Bounding an observable with 2-RDM conditions: one C–C π bond and two C–C σ bonds of the molecule C=CC(C)C=C

The molecule C₆H₁₀ (SMILES C=CC(C)C=C, with its heavy atoms numbered from the left). Bond lengths in Å: C2–C3, C3–C5 1.50; C5–C6 1.32. We keep 6 electrons in 6 localized RHF/6-31G orbitals, and freeze the other 40. Filled in the mean field: 1 = σ(C2–C3), 2 = σ(C3–C5), 3 = π(C5–C6). Empty: 4 = π*(C5–C6), 5 = σ*(C2–C3), 6 = σ*(C3–C5).

H = Σ h_pq E_pq + ½ Σ (pq|rs)(E_pq E_rs − δ_qr E_ps), where E_pq = a_p†a_q + b_p†b_q, and a and b annihilate up and down electrons. Our bounds are for this finite model, defined by these rounded integrals, with h_pq = h_qp, (pq|rs) = (qp|rs) = (rs|pq) and all others zero. Repulsion integrals under 8 were replaced by their mean field. All energies are in millihartree.
h11 = −2656, h22 = −2932, h33 = −1971, h44 = −1755, h55 = −1702, h66 = −1976, h12 = −150, h13 = −71, h14 = 14, h15 = 215, h16 = −79, h23 = −24, h24 = −17, h25 = 54, h26 = −32, h34 = −295, h35 = 21, h45 = 27, h56 = 42
(11|11) = 695, (11|22) = 404, (11|33) = 218, (11|44) = 231, (11|55) = 639, (11|66) = 418, (22|22) = 695, (22|33) = 364, (22|44) = 401, (22|55) = 418, (22|66) = 639, (33|33) = 450, (33|44) = 465, (33|55) = 219, (33|66) = 362, (44|44) = 505, (44|55) = 232, (44|66) = 401, (55|55) = 638, (55|66) = 436, (66|66) = 638
(12|12) = 17, (15|15) = 154, (16|16) = 18, (23|23) = 17, (24|24) = 23, (25|25) = 18, (26|26) = 154, (34|34) = 139, (36|36) = 12, (46|46) = 21, (56|56) = 23
(11|12) = 18, (11|14) = −36, (11|23) = 12, (11|24) = 8, (11|25) = −27, (11|26) = 91, (11|34) = 45, (11|35) = −17, (11|56) = −13, (22|12) = 18, (22|13) = 16, (22|15) = −91, (22|16) = 27, (22|34) = 112, (22|45) = 11, (22|56) = −13, (33|14) = 16, (33|15) = −23, (33|16) = 12, (33|26) = −74, (33|35) = 13, (44|14) = 17, (44|15) = −26, (44|16) = 14, (44|26) = −91, (44|34) = 12, (44|35) = 14, (44|56) = −8, (55|12) = 12, (55|14) = −31, (55|25) = −20, (55|26) = 102, (55|34) = 44, (55|35) = −17, (66|12) = 12, (66|13) = 13, (66|15) = −102, (66|16) = 20, (66|34) = 109, (66|45) = 15
(12|16) = 15, (12|25) = −15, (12|56) = −16, (13|34) = 10, (14|26) = −14, (15|26) = −43, (15|45) = −13, (16|25) = −14, (16|56) = −19, (23|24) = 19, (23|36) = −13, (23|46) = −17, (24|36) = −15, (24|46) = −20, (25|56) = 19, (26|34) = −39, (26|35) = −8, (34|45) = 9, (36|46) = 15

We want two-sided bounds on A = n5, the number of electrons in σ*(C2–C3), in the lowest singlet. Which conditions matter for it? The variational 2-RDM (two-electron reduced density matrix) lower bound, or bootstrap, is a semidefinite program. Its unknowns are the one- and two-body moments (expectation values), and it minimizes ⟨H⟩ under conditions that the true state meets. The moments that it finds, the minimizer, need not be those of any state. They can be taken real, and averaged over spin rotations. We start with the sum rules ⟨N⟩ = 6, ⟨E_pq N⟩ = 6⟨E_pq⟩ and ⟨S²⟩ = 0, and with ⟨O†O⟩ ≥ 0 for every O that removes two electrons (the P condition), adds two (Q) or moves one (G). To bound A, we minimize ⟨A⟩ or ⟨−A⟩ instead, with the ceiling ⟨H⟩ ≤ −9459.89, which is just above the energy of multireference CISD (up to two electrons moved from 222000 or 220200). We build several such CI states with the help of the exact eigenvector, and pick one with a small error. At each step we try further conditions, going on to larger ones, up to a limit, if none gains much. We shortlist them by their results, and from that list keep the cheapest that narrows the range at least nine tenths as much as the best. Tables also give the gain in the energy bound.

For orbital 1, say, α1 = a1†a1, β1 = b1†b1, α1′ = 1 − α1, n1 = E11, m1 = 2 − n1, S1 is its spin, and z1, s1 and d1 project on zero, single and double occupation. A configuration lists the number of electrons in each orbital. We compare with a trial state, here the lowest singlet eigenvector, at −9460.149. Its main configurations, with their weights rounded down, are 222000 94.6%, 220200 3.7%, 022020 0.60%, 202002 0.58%, 211101 0.18%, 112011 0.10%. Numbers are computed in floating point unless they are called proved. Proved bounds are rounded outwards. Unproved energies and gains can be off by 1 in their last digit, as we round them so that they add up. Working uses the printed numbers, an expectation value given without working uses the unrounded moments, and a 0 may be a small number rounded.

The trial state has ⟨A⟩ = 0.0142. Adding λA to H, made Hermitian, would change its energy by λ⟨A⟩ − ½χλ² to second order, with χ = 0.0284 per hartree. So actual states with a small extra energy g can shift ⟨A⟩ by about √(2χg). P, Q and G bound the energy by −9463.851, which is g = 3.961 below the ceiling, and that suggests a range of ±0.0150. Diagonalizing H + λA for all λ shows that actual singlet states within that g shift it by −0.0110 and +0.0191 at most.

Step 1. The range is 0.0040 to 0.0349, a width of 0.0309. We always look at the end that is further from the trial state's value. Here that is the upper end, the minimizer of ⟨−A⟩. We show a few of the moments, rounded, in units of 10⁻⁴. We mostly pick ones that differ a lot from the trial state's, or that A or a test below depends on.
moment | meaning | trial state | minimizer
d4 | π*(C5–C6) doubly occupied | 380 | 402
d6 | σ*(C3–C5) doubly occupied | 63 | 84
m1 | holes in σ(C2–C3) | 143 | 342
n5 | electrons in σ*(C2–C3) | 142 | 349
m2n4 | holes in σ(C3–C5) times electrons in π*(C5–C6) | 37 | 134
S2·S4 | spin correlation of σ(C3–C5) and π*(C5–C6) | 3 | 8
E51² | a pair from σ(C2–C3) to σ*(C2–C3) | −1587 | −2498
Against the trial state, the minimizer changes the terms of H that move no electrons by +24.55. Among the others, it saves most on moving a pair from σ(C2–C3) to σ*(C2–C3) (−14.03).
With K = n4 + n5 + n6 electrons excited, ⟨K(K − 1)⟩/⟨K⟩ would be 1 for double excitations alone. It is 1.05 in the trial state and 1.78 in the minimizer, whose excitations come in larger bunches.

To find the numbered tests, we scan thousands of simple inequalities at the minimizer, and pick a few that it breaks, favouring short ones with a large estimated gain.

(1) The spin of σ(C3–C5) can couple to π*(C5–C6) only while that holds one electron, and S2·S4 is −¾ in a singlet and ¼ in a triplet. So S2·S4 ≤ ¼ s4.
⟨¼ s4 − S2·S4⟩ = ¼(11) − 8 = −5.25, which is impossible. The trial state gives 2.9.

(2) An odd number of electrons in σ(C3–C5), π(C5–C6) and π*(C5–C6) leaves a net spin. With Y = m2 + m3 − n4 − 1 and T = S2 + S3 − S4, Y + 2Tz is odd, so its square is at least 1, and averaging over rotations gives 3Y² + 4T² ≥ 3.
⟨Y²⟩ = ⟨1 − m2 − m3 + 3 n4 + 2 z2 + 2 z3 + 2 d4 + 2 m2m3 − 2 m2n4 − 2 m3n4⟩ = 10000 − 197 − 818 + 3(814) + 2(84) + 2(402) + 2(402) + 2(120) − 2(134) − 2(1614) = 9947
⟨T²⟩ = ⟨¾ s2 + ¾ s3 + ¾ s4 + 2 S2·S3 − 2 S2·S4 − 2 S3·S4⟩ = ¾(29) + ¾(14) + ¾(11) + 2(−11) − 2(8) − 2(−4) = 10.5
⟨3Y² + 4T² − 3⟩ = 3(9947) + 4(10.5) − 30000 = −117, which is impossible. The trial state gives 53.

(3) The spin of σ*(C3–C5) can't pair fully with σ(C3–C5), π*(C5–C6) and σ*(C2–C3) at once. They have spin j ≤ 3/2, and its product with a spin ½ is at least −(j + 1)/2. So S6·(S2 + S4 + S5) ≥ −(5/4) s6.
⟨(5/4) s6 + S2·S6 + S4·S6 + S5·S6⟩ = (5/4)(24) + (−18) + (−8) + (−11) = −7, which is impossible. The trial state gives 10.5.

Erdahl's T1 condition is ⟨O†O + OO†⟩ ≥ 0 for any sum O of products of three annihilators. The three-body terms cancel. T2 is like T1, but for products of a creator followed by two annihilators. T2′ extends T2 by letting each of its two squares add its own single annihilators, on any of the same orbitals, to O. Braces limit O to some orbitals. Three sets in braces give the orbitals for each of O's three factors. Doublet or quartet limits O to that spin. We can ask that a few orbitals have a positive reduced density matrix, with only the electron numbers and spins that the other orbitals can complete. Its higher moments are new unknowns, shared with any other condition on those orbitals. A triangle inequality says that the probabilities of an occupation pattern on three spin orbitals and of its opposite have a nonnegative sum. The Brillouin conditions are ⟨[H, E_pq]⟩ = 0, which holds in any eigenstate.
A condition's cost is its number of Lagrange multipliers: one for an equation or inequality, and r(r + 1)/2 for each spin block with r rows, which makes 2034 for P, Q and G.
To search for good orbitals for a type of condition, we estimate the gains of many choices for the end that we look at, solve with up to three of the most promising, and list the best for that end. Other candidates may just take the orbitals of a numbered test. In all we solve with 14 conditions, and list 10.
condition | cost | energy gain | least ⟨A⟩ | greatest ⟨A⟩ | width
(3) alone | 1 | 0.009 | 0.0040 | 0.0349 | 0.0309
(1) alone | 1 | 0.093 | 0.0041 | 0.0347 | 0.0306
Brillouin conditions | 15 | 0.000 | 0.0040 | 0.0348 | 0.0308
density matrix of {2,4} | 15 | 0.094 | 0.0041 | 0.0347 | 0.0306
T2′ on {4,5}†{2}{4} | 58 | 0.078 | 0.0040 | 0.0347 | 0.0307
(2) for every choice of orbitals | 60 | 0.049 | 0.0040 | 0.0348 | 0.0308
quartet T1 | 210 | 0.279 | 0.0042 | 0.0341 | 0.0299
T1 on {2,3,4,6} | 220 | 1.347 | 0.0056 | 0.0309 | 0.0253
quartet T2 on {2,3,4,6} | 300 | 1.353 | 0.0056 | 0.0310 | 0.0254
all triangle inequalities | 440 | 0.051 | 0.0040 | 0.0348 | 0.0308
The Brillouin conditions close 0% of the energy gap, and under 1% of the range. We keep T1 on {2,3,4,6}.

Step 2. We look at the upper end, the minimizer of ⟨−A⟩. The unit is now 10⁻⁵.
moment | meaning | trial state | minimizer
n5 | electrons in σ*(C2–C3) | 1419 | 3094
z1 | σ(C2–C3) empty | 641 | 1452
m1n4 | holes in σ(C2–C3) times electrons in π*(C5–C6) | 153 | 3919
n4n5 | electrons in π*(C5–C6) times electrons in σ*(C2–C3) | 127 | 3919
E51² | a pair from σ(C2–C3) to σ*(C2–C3) | −15870 | −23509
⟨K(K − 1)⟩/⟨K⟩ is 1.80, against 1.05 in the trial state.

(4) This tests the amplitude for moving two electrons from σ(C3–C5) and σ*(C2–C3) to σ(C2–C3) and σ*(C3–C5) with the T2 operators u = b1†a1b6, v = b2†a1b5 and w = b1†a2b5, writing (u,v) for ⟨u†v + vu†⟩.
(u,u) = ⟨α1β1′β6 + α1′β1β6′⟩ = ⟨½ m1 − z1 − ⅔ S1·S6⟩ = ½(3044) − 1452 − ⅔(105) = 0
(v,v) = ⟨α1β2′β5 + α1′β2β5′⟩ = ⟨½ m1 − ¼ m1m2 − ¼ m1n5 + ¼ m2n5 + ⅓ S1·S2 − ⅓ S1·S5 − ⅓ S2·S5⟩ = ½(3044) − ¼(1003) − ¼(5914) + ¼(1099) + ⅓(−131) − ⅓(−54) − ⅓(113) ≈ 4.2
(w,w) = ⟨β1′α2β5 + β1α2′β5′⟩ = ⟨½ m2 − ¼ m1m2 + ¼ m1n5 − ¼ m2n5 + ⅓ S1·S2 − ⅓ S1·S5 − ⅓ S2·S5⟩ = ½(1873) − ¼(1003) + ¼(5914) − ¼(1099) + ⅓(−131) − ⅓(−54) − ⅓(113) ≈ 1826
(u,v) = ⟨−b2†b6†b5b1⟩ = ⟨−⅙ E21E65 + ⅙ E61E25⟩ = −⅙(219) + ⅙(61) ≈ −26.3
(u,w) = ⟨a1†b6†b5a2⟩ = ⟨⅓ E12E65 + ⅙ E62E15⟩ = ⅓(1643) + ⅙(−1238) ≈ 341
(v,w) = ⟨−a2†b2†b1a1⟩ = ⟨−½ E21²⟩ = −½(625) = −312.5
For O = 4u − 3v − w, (O,O) = 16(0) + 9(4.2) + 1826 − 24(−26.3) − 8(341) + 6(−312.5) = −2108, which is impossible. The trial state gives 1040.

(5) W = S1·S2 − 2 S1·S6 vanishes unless σ(C2–C3) has an unpaired electron. If only orbital 2 has one too, W ≥ −¾, and if only 6 has, W ≥ −½. If both have, W is −¼ in the quartet and ¼ ± ½√7 in the doublets. So, rounding down, W ≥ −(9/8) s1.
⟨(9/8) s1 + S1·S2 − 2 S1·S6⟩ = (9/8)(139) + (−131) − 2(105) ≈ −185, which is impossible. The trial state gives 54.

The stability condition is ⟨[O†, [H, O]]⟩ ≥ 0 for every combination O of the E_pq, which keeps N and S and so can't lower the energy.
We solve with 16 conditions, and list 10.
condition | cost | energy gain | least ⟨A⟩ | greatest ⟨A⟩ | width
(5) alone | 1 | 0.032 | 0.0056 | 0.0308 | 0.0252
(4) with any coefficients | 6 | 0.112 | 0.0056 | 0.0305 | 0.0249
Brillouin conditions | 15 | 0.011 | 0.0056 | 0.0308 | 0.0252
T2 on {1,2}†{1,2}{5,6} | 172 | 0.311 | 0.0058 | 0.0297 | 0.0239
quartet T1 | 210 | 0.335 | 0.0060 | 0.0297 | 0.0237
T1 on {1,2,5,6} | 220 | 0.672 | 0.0063 | 0.0282 | 0.0219
quartet T2 on {1,2,5,6} | 300 | 0.525 | 0.0061 | 0.0289 | 0.0228
all triangle inequalities | 440 | 0.018 | 0.0056 | 0.0309 | 0.0253
T1 on {2,6}{1,5,6}{1,2,4,5} | 480 | 0.795 | 0.0064 | 0.0275 | 0.0211
stability condition | 666 | 0.000 | 0.0056 | 0.0309 | 0.0253
We keep T1 on {2,6}{1,5,6}{1,2,4,5}.

Step 3. We look at the upper end, the minimizer of ⟨−A⟩. The unit is now 10⁻⁴.
moment | meaning | trial state | minimizer
n5 | electrons in σ*(C2–C3) | 142 | 275
m1n4 | holes in σ(C2–C3) times electrons in π*(C5–C6) | 15 | 347
n4n5 | electrons in π*(C5–C6) times electrons in σ*(C2–C3) | 13 | 351
E43² | a pair from π(C5–C6) to π*(C5–C6) | −3804 | −3832
E51² | a pair from σ(C2–C3) to σ*(C2–C3) | −1587 | −2188
⟨K(K − 1)⟩/⟨K⟩ is 1.70, against 1.05 in the trial state.

(6) This tests the amplitude for moving a pair from π(C5–C6) to π*(C5–C6) with the T2 operators u = b5†a4b4 and v = b5†a3b3.
(u,u) = ⟨α4β4β5′ + α4′β4′β5⟩ = ⟨½ n5 + d4 − ½ n4n5⟩ = ½(275) + 391 − ½(351) = 353
(v,v) = ⟨α3β3β5′ + α3′β3′β5⟩ = ⟨1 − m3 − ½ n5 + z3 + ½ m3n5⟩ = 10000 − 802 − ½(275) + 388 + ½(343) = 9620
(u,v) = ⟨a4†b4†b3a3⟩ = ⟨½ E43²⟩ = ½(−3832) = −1916
For O = 5u + v, (O,O) = 25(353) + 9620 + 10(−1916) = −715, which is impossible. The trial state gives 1620.

We solve with 21 conditions, and list 10. From a long list like this one we also drop some at random, but never the best of all for that end.
condition | cost | energy gain | least ⟨A⟩ | greatest ⟨A⟩ | width
(6) alone | 1 | 0.012 | 0.0064 | 0.0275 | 0.0211
Brillouin conditions | 15 | 0.047 | 0.0066 | 0.0273 | 0.0207
density matrix of {1,4,5} | 105 | 0.200 | 0.0067 | 0.0264 | 0.0197
T1 on {1,3,4,5} | 220 | 0.220 | 0.0068 | 0.0265 | 0.0197
stability condition | 666 | 0.000 | 0.0064 | 0.0275 | 0.0211
T2 on {1,3,4}†{3,4}{1,2,3,4} | 786 | 0.090 | 0.0065 | 0.0270 | 0.0205
T1 on {1,2,3,4,6} | 875 | 0.492 | 0.0073 | 0.0252 | 0.0179
T2 on {1,3,4,5}†{1,4,5}{3,4,5} | 1896 | 0.247 | 0.0068 | 0.0264 | 0.0196
T1 on {1,2,3,4}{1,3,4,6}{1,2,3,4,5} | 1980 | 0.784 | 0.0080 | 0.0240 | 0.0160
doublet T1 | 2485 | 1.033 | 0.0087 | 0.0224 | 0.0137
We keep doublet T1.

For comparison, we add whole conditions to P, Q and G in place of ours.
condition | cost | energy gap | width | width with the Brillouin conditions too
all of T1 | 2695 | 0.517 | 0.0136 | 0.0135
all of T2′ | 30201 | 0.038 | 0.0082 | 0.0082

For the conditions that we kept, the Lagrange multipliers write A and −A as constants plus terms with nonnegative expectation values (sum-of-squares certificates, too long to print). Rounding them and the trial state, checking in exact arithmetic and rounding the result outwards proves 0.0087 ≤ ⟨A⟩ ≤ 0.0224.